Two strictly correlated electrons in a spherical harmonic dot

In continuous three-dimensional space, two electrons have the angle-averaged density ρ of oscillator orbitals of unit length. By radial nodes and angular momentum, the occupations are 3/2 in (0, 0) and 1/2 in (0, 1). Pairs at distance d repel with w = 1/d. V is the least mean repulsion of any plan, a joint distribution of the two positions with density ρ.

Bounds on the repulsion are rounded outwards (lower ones down, upper ones up). Percentages come from the printed numbers, and the most that a wavefunction can save is rounded up.

The distance is at most r₁ + r₂, with equality on opposite sides of the centre. Its mean is therefore at most ∫rρ ≈ 1.5·1.1284 + 0.5·1.5045 ≈ 2.4449, and as w is falling and convex, V ≥ w(∫rρ) ≥ 0.409. Placing the second electron at −r₁ gives V ≤ ∫ρ/(4r) ≤ 0.518. Convexity also makes it best to match small radii with large ones, since swapping partners brings two distances closer together whenever one pair has both larger radii. With N(r) the mean number within r, the optimal plan has N(r₁) = t and N(r₂) = 2 − t, for t uniform in (0, 1). The two radii meet at r = 1.18.

To bound its energy, cut t into K equal slices. Since w is convex, a pair's mean repulsion in a slice is at least w at its mean distance (Jensen), and at most the chord of w there, drawn across all distances that the positions' ranges allow (w at the least, if they are unbounded). For K = 5, with the chords from unrounded radii:
t | inner radius | outer radius | mean distance | repulsion ≥ | ≤
0 to 0.2 | 0 to 0.593 | 1.90 to ∞ | 0.4364 + 2.186 | 0.381 | 0.527
0.2 to 0.4 | 0.593 to 0.776 | 1.64 to 1.90 | 0.6897 + 1.762 | 0.407 | 0.412
0.4 to 0.6 | 0.776 to 0.922 | 1.47 to 1.64 | 0.851 + 1.55 | 0.416 | 0.419
0.6 to 0.8 | 0.922 to 1.05 | 1.32 to 1.47 | 0.989 + 1.39 | 0.420 | 0.422
0.8 to 1 | 1.05 to 1.18 | 1.18 to 1.32 | 1.119 + 1.250 | 0.422 | 0.424

Averaging over the slices, with the last upper bound standing for V in gap/V:
K | V ≥ | V ≤ | gap/V | time
1 | 0.409 | 0.845 | 106% | <0.01 s
2 | 0.409 | 0.538 | 31% | <0.01 s
5 | 0.4092 | 0.4408 | 7.7% | 0.01 s
20 | 0.4097 | 0.4139 | 1.0% | 0.03 s
100 | 0.40978 | 0.41024 | 0.11% | 0.2 s
500 | 0.409791 | 0.409848 | 0.014% | 0.7 s

The dual certificate is the Kantorovich potential u, with u′(r) = w′(r + f), where f is the partner's radius, and u(∞) = 0. Then u(r₁) + u(r₂) − w(d) is greatest on the plan, where it equals 0.776, so V = ∫ρu − 0.776. Uncertified values:
r | N(r) | f | w(r + f) | u(r) | u(f)
0.21 | 0.010 | 2.68 | 0.346 | 0.756 | 0.365
0.36 | 0.050 | 2.31 | 0.375 | 0.737 | 0.414
0.53 | 0.147 | 2.00 | 0.395 | 0.711 | 0.460
0.69 | 0.298 | 1.76 | 0.408 | 0.685 | 0.499
0.81 | 0.444 | 1.60 | 0.415 | 0.665 | 0.526
0.92 | 0.597 | 1.468 | 0.419 | 0.646 | 0.549
1 | 0.717 | 1.377 | 0.421 | 0.632 | 0.565
1.1 | 0.871 | 1.27 | 0.422 | 0.614 | 0.584
1.2 | 1.025 | 1.17 | 0.422 | 0.596 | 0.602
1.4 | 1.314 | 0.980 | 0.420 | 0.561 | 0.635
1.6 | 1.554 | 0.811 | 0.415 | 0.526 | 0.665
2 | 1.853 | 0.530 | 0.395 | 0.460 | 0.711

Two independent electrons with this density would repel by half the Hartree energy, 0.7355. Keeping one inside r = 1.18 and one outside, at random angles, gives the outer one's ⟨1/r⟩ = 0.6394, which gains 30% of the possible saving. No wavefunction with this density can save more than 44.3% of the 0.7355.